Building a superpotential for a sum of inverse powers, one function at a time

In the continuum in three dimensions, H = −∇² + V(r) (ħ = 1, mass ½), with V(r) = −6/r + 6/r³. Bound the lowest level E with ℓ = 3 and with ℓ = 6 by factorizing H. Errors are relative to the binding energy.

Bounds are rounded outwards (lower ones down, upper ones up). Errors come from the printed numbers, unless stated otherwise.

For ℓ = 3 and any φ(r), let A = d/dr − 4/r + φ. On reduced radial functions H = A†A + L, where L = V + φ′ + 8φ/r − φ², so E ≥ inf L (Barta), as A†A ≥ 0. If the solution of Au = 0 has a finite norm and energy, it gives the upper bound ⟨L⟩. Maximizing inf L is a convex problem. Of 28 candidate terms, each step adds the one that does best and can be rounded and proved in interval arithmetic, with near ties going to the shorter formula. A few of the others, picked by rank, are compared with it, using unrounded and uncertified optima. The tables give each step's bounds, L at a few radii, and the time to round and prove the lower bound. Errors are measured from the middle of the node count's interval.

1. Alone, r/√(4 + r²) leaves an error of 0.43%. Using a constant instead would make it 6.5 times as large, and using r/(25 + r²) instead would make it 16 times as large. With φ = 0.7r/√(4 + r²), L = 6/r³ − 6/r + 6.3/√(4 + r²) − 0.49r²/(4 + r²) − 0.7r²/(4 + r²)^(3/2) ≥ −0.5168, tightest at r ≈ 5.6. Here u = r⁴ exp(−0.7√(4 + r²)).
2. Adding 1/√r removes 74% of the error. That gain would be 99.8% as large with 1/r, 95% with e^(−0.2r) and 82% with r e^(−0.0025r²). With φ = 0.717r/√(4 + r²) − 0.0402/√r, L = 6/r³ − 0.3015/r^(3/2) − 6.00161604/r + 6.453/√(4 + r²) + 0.0576468√r/√(4 + r²) − 0.514089r²/(4 + r²) − 0.717r²/(4 + r²)^(3/2) ≥ −0.51519, tightest at r ≈ 3.9 and 7.6. Here u = r⁴ exp(0.0804√r − 0.717√(4 + r²)).
3. Adding r e^(−0.25r²) removes 26% of the error. That gain would be 9.0% as large with 1/r^(3/2), 2.3% with e^(−0.2r) and 1.6% with a constant. With φ = 0.717r/√(4 + r²) − 0.0415/√r − 0.01r e^(−0.25r²), φ′ = 2.868/(4 + r²)^(3/2) + 0.02075/r^(3/2) + 0.005(r² − 2)e^(−0.25r²) and L ≥ −0.51504, tightest at r ≈ 3.3 and 6.7.

A validated node count gives −0.5146099 < E < −0.5146098.
step | lower | error | upper | error | L(3) | L(4.6) | L(6.5) | L(8.9) | L(10) | time
1 | −0.5168 | 0.43% | −0.514539 | 0.014% | −0.5041 | −0.5162 | −0.5165 | −0.5145 | −0.5134 | 20 ms
2 | −0.51519 | 0.11% | −0.514575 | 0.0068% | −0.51249 | −0.51505 | −0.51513 | −0.51512 | −0.51497 | 40 ms
3 | −0.51504 | 0.084% | −0.514584 | 0.0050% | −0.51464 | −0.51489 | −0.51503 | −0.51488 | −0.51471 | 80 ms

Refitting without one term multiplies the final unrounded error by 170 (r/√(4 + r²)), 4.8 (1/√r) and 1.4 (r e^(−0.25r²)). At step 3 the dual optimum (uncertified), the lowest-energy distribution that these terms can't rule out, puts probabilities 0.145 and 0.855 at r ≈ 3.23 and 7.08. Its ⟨r⟩ ≈ 6.52 and ⟨V⟩ ≈ −0.954 compare with the true 6.73 and −0.952.

For ℓ = 6, L = V + φ′ + 14φ/r − φ².

1. Alone, a constant leaves an error of 0.19%. Using 1/(50 + r) instead would make it 20 times as large, and using e^(−0.02r) instead would make it 26 times as large. With φ = 0.424, L = 6/r³ − 0.064/r − 0.179776 ≥ −0.18233, tightest at r ≈ 17. Here u = r⁷ exp(−0.424r).
2. Adding r/√(25 + r²) removes 97% of the error. That gain would be 98% as large with 1/r^(3/2). With φ = 0.3576 + 0.068154r/√(25 + r²), L = 6/r³ − 0.9936/r − 0.12787776 + 1.02231/√(25 + r²) − 0.0487437408r/√(25 + r²) − 0.004644967716r²/(25 + r²) − 0.068154r²/(25 + r²)^(3/2) ≥ −0.1819908, tightest at r ≈ 10 and 19. Here u = r⁷ exp(−0.3576r − 0.068154√(25 + r²)).
3. Adding e^(−0.2r) removes 62% of the error. That gain would be 75% as large with r e^(−0.0025r²). With φ = 0.342 + 0.08407r/√(25 + r²) + 0.01008e^(−0.2r), φ′ = 2.10175/(25 + r²)^(3/2) − 0.002016e^(−0.2r) and L ≥ −0.1819854, tightest at r ≈ 18.

A validated node count gives −0.181982064 < E < −0.181982063.
step | lower | error | upper | error | L(8) | L(13) | L(17) | L(22) | L(30) | time
1 | −0.18233 | 0.19% | −0.1819772 | 0.0027% | −0.17606 | −0.18197 | −0.18232 | −0.18212 | −0.18169 | 4 ms
2 | −0.1819908 | 0.0048% | −0.181982051 | 6.9×10⁻⁶% | −0.181864 | −0.1819837 | −0.1819894 | −0.1819858 | −0.1819425 | 30 ms
3 | −0.1819854 | 0.0018% | −0.1819820545 | 4.9×10⁻⁶% | −0.181860 | −0.1819853 | −0.1819853 | −0.1819852 | −0.1819810 | 60 ms

At step 3 the dual optimum (uncertified), the lowest-energy distribution that these terms can't rule out, puts probabilities 0.43 and 0.57 at r ≈ 12.5 and 22.0. Its ⟨r⟩ ≈ 17.9 and ⟨V⟩ ≈ −0.360 compare with the true 17.7 and −0.361.

These factorizations alone put the excitation energy between 0.33259 and 0.33306.